The transverse-field Ising model on an 8-site fragment of the triangular lattice, at Γ = 2

With Pauli matrices on 8 sites, H = C − Γ Σ Xᵢ and C = Σ J ZᵢZⱼ over 9 bonds:
J = −1 on 1–2, 1–3, 2–3, 2–4, 3–4, 3–5, 5–6, 6–7, 7–8
Bound the lowest energy E₀.

Bounds are rounded outwards (lower ones down, upper ones up), and the values g(b) are rounded down before they are summed. Errors come from the printed bounds.

C is least, −9, in 2 configurations, such as all up. So −9 − 8×2 = −25 ≤ E₀ ≤ −16, the energy with every X = 1. Give each site half of its bonds' energy, of size at most ½Σ|J|. Xᵢ anticommutes with that, so E₀ ≥ −√(2² + 0.5²) − 5×√(2² + 1²) − √(2² + 1.5²) − √(2² + 2²) ≥ −18.571.

No off-diagonal element is positive, so E₀ ≥ min Hψ/ψ over configurations, for any ψ > 0 (Barta). Take ψ = r^(C/2) with r = 0.781. If flipping site i raises C by 2bᵢ, then Hψ/ψ = Σ g(bᵢ) with g(b) = −b/2 − 2×0.781ᵇ, which is at least −2.745 at b = 4, −2.453 at 3, −2.22 at 2, −2.062 at 1, −2 at 0, −2.061 at −1, −2.279 at −2, −2.699 at −3, −3.376 at −4. The worst configuration at each value of C:
C | configurations | down spins of the worst | Hψ/ψ
−9 | 2 | {} | g(4) + g(3) + 5g(2) + g(1) ≥ −18.36
−7 | 8 | {1…7} | g(4) + g(3) + 4g(2) + g(0) + g(−1) ≥ −18.139
−5 | 16 | {7} | g(4) + g(3) + 3g(2) + g(0) + g(−1) + g(−2) ≥ −18.198
−3 | 32 | {1…5,7} | g(4) + g(3) + 2g(2) + g(0) + g(−1) + 2g(−2) ≥ −18.257
−1 | 60 | {5,7} | g(3) + 3g(2) + g(−1) + 3g(−2) ≥ −18.011
1 | 72 | {1,2,4,5} | g(2) + 2g(1) + 3g(0) + g(−2) + g(−4) ≥ −17.999
3 | 48 | {3,6} | 2g(1) + 3g(0) + 2g(−2) + g(−4) ≥ −18.058
5 | 16 | {1,2,4,5,7} | g(1) + 2g(0) + g(−1) + 3g(−2) + g(−4) ≥ −18.336
7 | 2 | {1,4,5,7} | 2g(−1) + 6g(−2) ≥ −17.796
So Barta's bound is E₀ ≥ −18.36.

The eigenvector certifies −17.38488 ≤ E₀ ≤ −17.38487. It has mean X ≈ 0.89, and weight ≈ 0.080 on the 2 minima of C. Optimized Barta and Rayleigh bounds, with sizes counted after symmetry, and errors from that upper end relative to the 1.38487 that it gains below −16:
  log ψ ∝ C (1 parameter): −18.352 (70%) and −17.350 (2.5%)
  a weight per bond (7 parameters): −18.153 (55%) and −17.357 (2.0%)
  + ZᵢZⱼ at distance 2 (13 parameters): −17.592 (15%) and −17.3824 (0.18%)
  + all ZᵢZⱼ (22 parameters): −17.520 (9.8%) and −17.3836 (0.092%)
  + any function of each bᵢ (25 parameters): −17.415 (2.2%) and −17.38479 (<0.01%)
Minimizing ⟨H⟩ subject only to ⟨O†O⟩ ≥ 0 needs no enumeration. It gives −17.480 (6.9%; 73 moments) with O spanned by 1 and single Paulis, −17.480 (6.9%; 124 moments) with bond ZZ too and −17.38561 (0.053%; 567 moments, 0.2 s) with all bond strings.

The two simple lower bounds at other fields, each retuned:
Γ | anticommutation ≥ | r | Barta ≥ | E₀ ≤
0.25 | −9.25 | 0.43 | −9.37 | −9.12
1 | −12.23 | 0.646 | −12.18 | −11.17
3 | −25.82 | 0.845 | −25.59 | −24.85
10 | −80.58 | 0.9506 | −80.49 | −80.23